Lowest level of a decomino with hard, attractive and free walls

· · A ·
B C D ·
E F G H
I J · ·

In the union of these 10 unit squares, a particle has the energy ∫|∇ψ|² + ∮αψ², so that ∂ψ/∂n + αψ = 0 on the boundary. Here α = 0 (free, or Neumann) along the bottom of IJ and the right of H; α = −2 along the right of AD and the top of A; and α = ∞ (hard, ψ = 0) on every other wall. Bound the lowest eigenvalue λ, in the continuum, and decide its sign. Where is the coarse lower bound's slack?

Bounds are rounded outwards (lower ones down, upper ones up). Gaps come from the printed numbers.

Along a straight run of squares, the energy per unit probability is at least the lowest level of an interval with the same length and end coefficients.

direction | runs | length | α at the ends | level ≥
along x | A | 1 | −2, ∞ | −3.6673
along x | BCD | 3 | −2, ∞ | −4.0000
along x | EFGH | 4 | 0, ∞ | 0.1542
along x | IJ | 2 | ∞, ∞ | 2.4674
along y | ADG | 3 | −2, ∞ | −4.0000
along y | BEI, CFJ | 3 | 0, ∞ | 0.2741
along y | H | 1 | ∞, ∞ | 9.8696

No square's two runs are cheaper than D's, so slicing gives λ ≥ −8.

From above, try a piecewise bilinear ψ with these corner values:

 ·  ·  0 17  ·
 0  0  0  2  ·
 0  0  0  0  0
 0  0  0  0  0
 0  0  0  ·  ·

Summed over A to J, ∫|∇ψ|² = (1104 + 0 + 0 + 16 + 0 + 0 + 0 + 0 + 0 + 0)/6 = 560/3 and ∫ψ² = (1308 + 0 + 0 + 16 + 0 + 0 + 0 + 0 + 0 + 0)/36 = 331/9. The integral of ψ² is 620/3 where α = −2. So λ ≤ −2040/331 ≤ −6.163.

Hersch's method gives each shared edge its own number p, and adds p∫ψ² over that edge to the energy on one side and −p∫ψ² on the other, which changes nothing in total. Each square then separates into intervals with these Robin coefficients at their ends (α at walls), and λ is at least the lowest square's level. The table gives each interval's two coefficients and its ground state, with rounded constants and coordinates measured within the square, and adds up the exact levels, each rounded down.

square | x ends: ground state | y ends: ground state | level ≥
A | (∞, −2): sinh(1.92x) | (1.96, −2): cosh(2.00y + 2.3) | −3.6673 − 4.0031 = −7.6704
B | (∞, −3.08): sinh(3.07x) | (−0.32, ∞): sin(1.34(1−y)) | −9.4045 + 1.7839 = −7.6206
C | (3.08, −3.6): cosh(3.60x + 1.3) | (2.07, ∞): sin(2.30(1−y)) | −12.9631 + 5.3036 = −7.6595
D | (3.6, −2): sinh(1.98x + 0.62) | (3.37, −1.96): sinh(1.94y + 0.66) | −3.9119 − 3.7567 = −7.6686
E | (∞, −3.04): sinh(3.03x) | (1.82, 0.32): cos(1.23y − 0.98) | −9.1550 + 1.5144 = −7.6406
F | (3.04, −1.88): sinh(1.86x + 0.71) | (3.59, −2.07): sinh(2.05y + 0.65) | −3.4524 − 4.2084 = −7.6608
G | (1.88, 4.18): sin(1.92(1−x) + 0.43) | (∞, −3.37): sinh(3.36y) | 3.6734 − 11.3025 = −7.6291
H | (−4.18, 0): cosh(4.18(1−x)) | (∞, ∞): sin(πy) | −17.4888 + 9.8696 = −7.6192
I | (∞, −2.08): sinh(2.01x) | (0, −1.82): cosh(1.90y) | −4.0243 − 3.6208 = −7.6451
J | (2.08, ∞): sin(2.30(1−x)) | (0, −3.59): cosh(3.60y) | 5.3127 − 12.9271 = −7.6144

Hence λ ≥ −7.6704, set by A. Subdividing tightens this. Each row below uses the optimal p on its grid for the lower bound, and Rayleigh–Ritz with piecewise biquadratic functions for the upper one. The best trial state's kinetic energy is 9.13. Graded parts grow as 1:3:5:… from both ends.

parts per side | numbers p | functions | lower | upper | gap/kinetic energy | time
1 | 12 | 34 | −7.6703 | −7.5298 | 1.5% | 9 ms
2 equal | 64 | 150 | −7.6690 | −7.6550 | 0.15% | 20 ms
4 graded | 288 | 622 | −7.6677 | −7.6642 | 0.038% | 50 ms
8 graded | 1216 | 2526 | −7.66711 | −7.66642 | 0.0076% | 0.2 s
16 graded | 4992 | 10174 | −7.66687 | −7.66664 | 0.0025% | 0.8 s

The attraction pulls λ below zero, which the bilinear trial state is the first to prove.

With undivided squares, the best p makes all 10 levels equal, and their Lagrange multipliers act as probabilities. On the best trial state the 10 inequalities have a total slack of −7.66664 − (−7.6703) ≈ 0.0037. The shares, uncertified, are:

square | multiplier | trial probability | slack
A | 98.2% | 98.3% | 3.8%
D | 1.8% | 1.7% | 76.2%
G | <0.1% | <0.1% | 9.0%
C | <0.1% | <0.1% | 7.6%
H | <0.1% | <0.1% | 3.4%
the other five together | <0.1% | <0.1% | <0.1%